Testing the textbook uncertainty estimate for a Coulomb potential with a 1/r⁴ core in three dimensions

(a) A particle in three dimensions has H = −∇² + V with V = 1/r⁴ − 4/r (ħ²/2m = 1). E₀ is its lowest energy. The kinetic energy here is at least (9/4)/⟨r²⟩. Let C be the minimum over s > 0 of F = 9/(4s²) + V(s). Prove or refute the claim E₀ ≥ C.
(b) As in (a), with V = 1/r⁴ − 8/r.
(c) As in (a), with V = 1/r⁴ − 20/r.

Bounds, including those on C, are rounded outwards (lower ones down, upper ones up). Gaps and percentages come from the rounded numbers as printed.

(a) The ground state has no node, so work among radial states. Here ∇²ψ = ψ″ + 2ψ′/r, with weight r².

Jensen's inequality would settle it if V were convex in r², but −4/r is concave in it. Here F = −4/s + 9/(4s²) + 1/s⁴, and
  s⁴(F + 37/25) = 37s⁴/25 − 4s³ + 9s²/4 + 1 = (37/25)(s² − 50s/37 − 1/3)² + (25/47)(s − 94/75)² + 1069s²/521700 ≥ 0
while F(3/2) = −8/3 + 1 + 16/81 = −119/81 < −1.469. So C is at most that, and at least −37/25 = −1.48.

For real W(r), integrating ‖ψ′ + Wψ‖² by parts gives H = A†A + U, with A = d/dr + W and U = V + div W − W², where div W = W′ + 2W/r (it is enough to treat ψ that vanish near r = 0). As A†A ≥ 0, E₀ ≥ inf U, and a number lies under U if the difference can be written with no negative term. With W = k + b/r + a/r², U = −k² + (−2bk + 2k − 4)/r + (−2ak − b² + b)/r² − 2ab/r³ + (1 − a²)/r⁴, and inf U is largest near a = −0.846, b = −0.550 and k = 1.13. For W = 9/8 − 9/(16r) − 13/(16r²),
  div W = 9/(4r) − 9/(16r²) and W² = 81/64 − 81/(64r) − 387/(256r²) + 117/(128r³) + 169/(256r⁴)
  U = −81/64 − 31/(64r) + 243/(256r²) − 117/(128r³) + 87/(256r⁴)
  r⁴(U + 133/96) = 23r⁴/192 − 31r³/64 + 243r²/256 − 117r/128 + 87/256 = (r − 1)²[(23/192)(r − 47/46)² + 1897/8832] + r/96 ≥ 0
so E₀ ≥ −133/96 > −1.386. That exceeds C, so the claim is true here.

Upper bound. The mean energy of any trial state is at least E₀. Take ψ = φ = r² e^(−3r/2), so that ψ′/φ = 2/r − 3/2. Averaging over the normalized φ², ⟨rⁿ⁺¹⟩/⟨rⁿ⟩ = (n + 7)/3, so ⟨1/r⁴⟩ = 9/40, ⟨1/r²⟩ = 3/10 and ⟨1/r⟩ = 1/2. Then
  kinetic = ⟨9/4 − 6/r + 4/r²⟩ = 9/4 − 3 + 6/5 = 9/20
  potential = ⟨−4/r + 1/r⁴⟩ = −2 + 9/40 = −71/40
and E₀ ≤ 9/20 − 71/40 = −53/40 = −1.325.

So −1.386 ≤ E₀ ≤ −1.325, a gap of 4.5% of the binding energy. Numerically (uncertified) E₀ ≈ −1.3546. On the same scale the lower bound misses it by 2.3%, and the upper by 2.2%. C ≈ −1.4709 lies below the numerical E₀ by 8.6% of that scale.

(b) Jensen's inequality would settle it if V were convex in r², but −8/r is concave in it. Here F = −8/s + 9/(4s²) + 1/s⁴, and
  s⁴(F + 191/40) = 191s⁴/40 − 8s³ + 9s²/4 + 1 = (191/40)(s² − 160s/191 − 1/5)² + (3864/4775)(s − 955/966)² + 8747/483000 ≥ 0
while F(1) = −8 + 9/4 + 1 = −19/4 = −4.75. So C is at most that, and at least −191/40 > −4.78.

With W = b + a/r², U = −b² + (2b − 8)/r − 2ab/r² + (1 − a²)/r⁴, and inf U is largest near a = −1.00 and b = 1.51. For W = 3/2 − 1/r²,
  div W = 3/r and W² = 9/4 − 3/r² + 1/r⁴
  U = −9/4 − 5/r + 3/r²
  r²(U + 13/3) = 25r²/12 − 5r + 3 = (25/12)(r − 6/5)² ≥ 0
so E₀ ≥ −13/3 > −4.34. That exceeds C, so the claim is true here.

Upper bound. Take ψ = φ = r³ e^(−3r), so that ψ′/φ = 3/r − 3. Averaging over the normalized φ², ⟨rⁿ⁺¹⟩/⟨rⁿ⟩ = (n + 9)/6, so ⟨1/r⁴⟩ = 27/35, ⟨1/r²⟩ = 9/14 and ⟨1/r⟩ = 3/4. Then
  kinetic = ⟨9 − 18/r + 9/r²⟩ = 9 − 27/2 + 81/14 = 9/7
  potential = ⟨−8/r + 1/r⁴⟩ = −6 + 27/35 = −183/35
and E₀ ≤ 9/7 − 183/35 = −138/35 < −3.94.

So −4.34 ≤ E₀ ≤ −3.94, a gap of 11% of the zero-point energy (3.56). Numerically (uncertified) E₀ ≈ −4.000. On the same scale the lower bound misses it by 9.6%, and the upper by 1.7%. C ≈ −4.758 lies below the numerical E₀ by 21% of that scale.

(c) Jensen's inequality would settle it if V were convex in r², but −20/r is concave in it. Here F = −20/s + 9/(4s²) + 1/s⁴, and
  s⁴(F + 639/32) = 639s⁴/32 − 20s³ + 9s²/4 + 1 = (s − 2/3)²(639s²/32 + 53s/8 + 53/24) + 1/54 ≥ 0
while F(2/3) = −30 + 81/16 + 81/16 = −159/8 < −19.87. So C is at most that, and at least −639/32 > −19.97.

With W = b + a/r², U = −b² + (2b − 20)/r − 2ab/r² + (1 − a²)/r⁴, and inf U is largest near a = −1.00 and b = 2.84. For W = 3 − 1/r²,
  div W = 6/r and W² = 9 − 6/r² + 1/r⁴
  U = −9 − 14/r + 6/r²
  r²(U + 103/6) = 49r²/6 − 14r + 6 = (49/6)(r − 6/7)² ≥ 0
so E₀ ≥ −103/6 > −17.17. That exceeds C, so the claim is true here.

Upper bound. Take ψ = φ = r⁴ e^(−6r), so that ψ′/φ = 4/r − 6. Averaging over the normalized φ², ⟨rⁿ⁺¹⟩/⟨rⁿ⟩ = (n + 11)/12, so ⟨1/r⁴⟩ = 144/35, ⟨1/r²⟩ = 8/5 and ⟨1/r⟩ = 6/5. Then
  kinetic = ⟨36 − 48/r + 16/r²⟩ = 36 − 288/5 + 128/5 = 4
  potential = ⟨−20/r + 1/r⁴⟩ = −24 + 144/35 = −696/35
and E₀ ≤ 4 − 696/35 = −556/35 < −15.88.

So −17.17 ≤ E₀ ≤ −15.88, a gap of 13% of the zero-point energy (9.66). Numerically (uncertified) E₀ ≈ −15.993. On the same scale the lower bound misses it by 12%, and the upper by 1.2%. C ≈ −19.876 lies below the numerical E₀ by 40% of that scale.